Frustrating spins 3/2 on a fan of 5 triangles

All 7 sites have spin s = 3/2. H = Σ J Sᵢ·Sⱼ over 11 bonds:
J = 1 on 1–7, 2–3, 2–7, 4–5, 5–7, 6–7
J = x on 1–2, 3–4, 3–7, 4–7, 5–6
As x rises from 0, bound the first point x* at which the ground state's total spin changes.

Bounds are rounded outwards (lower ones down, upper ones up), and the intercepts and slopes of the states' lines are rounded up. Percentages come from the printed bounds.

Write H = A + xB. For x ≤ 0, Lieb–Mattis applies to the sublattices {1,2,5,6} and {3,4,7}, of spins 4×3/2 = 6 and 3×3/2 = 9/2, so S = 3/2. Let E be the lowest energy with S = 3/2, and F that of the other 10 sectors. Certified diagonalization (0.2 s) gives, at x = 0:
S | multiplets | energy ≥ | slope ⟨B⟩ ≤
1/2 | 210 | −15.224 | 8.487
3/2 | 364 | −16.655 | 9.722
5/2 | 426 | −16.023 | 9.109
7/2 | 400 | −15.080 | 8.092
9/2 | 315 | −13.680 | 7.573
The 6 sectors left out have energy ≥ −11.832.

Split B into solvable pieces, with S(…) summing spins:
  0.5 S(3,4,7)² ≥ 0.5×(1/2)×(3/2) = 0.375
  S₁·S₂ ≥ −(3/2)×(3/2 + 1) = −3.75; likewise S₅·S₆
Subtract the squares' s(s+1) terms, 1.5×3.75 = 5.625. So B ≥ 0.375 − 2×3.75 − 5.625 = −12.75. By Weyl, F ≥ −16.023 − 12.75x while E's state at x = 0 gives E ≤ −16.654 + 9.722x, so x* ≥ 0.631/22.472 ≥ 0.0280.

E and F are concave, so they lie above their chords and below their states' lines ⟨A⟩ + x⟨B⟩. The spin holds while one of E's lines is under F's chords, and has changed once one of F's lines is under E's chords. A coarse scan first finds the spin changed at x = 1, so start there.
x = 1: E ≥ −18.11 with line −9.566 − 8.543x, and F ≥ −18.167 (S = 1/2) with line −8.626 − 9.54x.
  −16.654 + 9.722x minus F's chord is −0.631 at 0 and 11.235 at 1, so x* ≥ 1×0.631/11.866 ≥ 0.053.
  −8.626 − 9.54x minus E's chord is 8.029 at 0 and −0.056 at 1, so x* ≤ 1×8.029/8.085 ≤ 1.00.
x = 0.5: E ≥ −14.686 with line −12.66 − 4.051x, and F ≥ −14.639 (S = 5/2) with line −13.324 − 2.626x.
  −16.654 + 9.722x minus F's chord is −0.631 at 0 and 2.846 at 0.5, so x* ≥ 0.5×0.631/3.477 ≥ 0.090.
  −8.626 − 9.54x minus E's chord is 1.29 at 0.5 and −0.056 at 1, so x* ≤ 0.5 + 0.5×1.29/1.346 ≤ 0.98.
x = 0.3: E ≥ −14.42 with line −15.199 + 2.598x, and F ≥ −14.482 (S = 5/2) with line −14.823 + 1.141x.
  −16.654 + 9.722x minus F's chord is −0.631 at 0 and 0.7446 at 0.3, so x* ≥ 0.3×0.631/1.3756 ≥ 0.13.
  −14.823 + 1.141x minus E's chord is 1.832 at 0 and −0.0607 at 0.3, so x* ≤ 0.3×1.832/1.8927 ≤ 0.30.
x = 0.2: E ≥ −14.915 with line −16.298 + 6.918x, and F ≥ −14.682 (S = 5/2) with line −15.236 + 2.779x.
  [0, 0.2] is safe: at worst, at 0.2, −14.914 < −14.682.
  −16.298 + 6.918x minus F's chord is −0.2324 at 0.2 and 0.2594 at 0.3, so x* ≥ 0.2 + 0.1×0.2324/0.4918 ≥ 0.247.
  −14.823 + 1.141x minus E's chord is 0.3202 at 0.2 and −0.0607 at 0.3, so x* ≤ 0.2 + 0.1×0.3202/0.3809 ≤ 0.285.
x = 0.27: E ≥ −14.5207 with line −15.6318 + 4.1157x, and F ≥ −14.5239 (S = 5/2) with line −14.9776 + 1.6806x.
  −15.6318 + 4.1157x minus F's chord is −0.12666 at 0.2 and 0.003339 at 0.27, so x* ≥ 0.2 + 0.07×0.12666/0.129999 ≥ 0.2682.
  −14.9776 + 1.6806x minus E's chord is 0.27352 at 0.2 and −0.003138 at 0.27, so x* ≤ 0.2 + 0.07×0.27352/0.276658 ≤ 0.2693.
x = 0.269: E ≥ −14.5248 with line −15.645 + 4.1646x, and F ≥ −14.5256 (S = 5/2) with line −14.9822 + 1.6979x.
  −15.645 + 4.1646x minus F's chord is −0.13008 at 0.2 and 0.0008774 at 0.269, so x* ≥ 0.2 + 0.069×0.13008/0.1309574 ≥ 0.2685.
  −14.9776 + 1.6806x minus E's chord is 0.27352 at 0.2 and −0.0007186 at 0.269, so x* ≤ 0.2 + 0.069×0.27352/0.2742386 ≤ 0.2689.

So 0.2685 ≤ x* ≤ 0.2689. The width is 0.15% of the lower end, and Weyl's bound reached 10% of that end. To first order in x, S = 7/2 would cross at (−15.08 + 16.655)/(9.722 − 8.092) ≈ 0.966. Classical spins start to cant near 0.150. Further diagonalization finds a ground state with S = 5/2 at x = 0.27; S = 3/2 at x = 0.5; S = 1/2 at x = 1, 1.5, 2, 3, 5 and 10.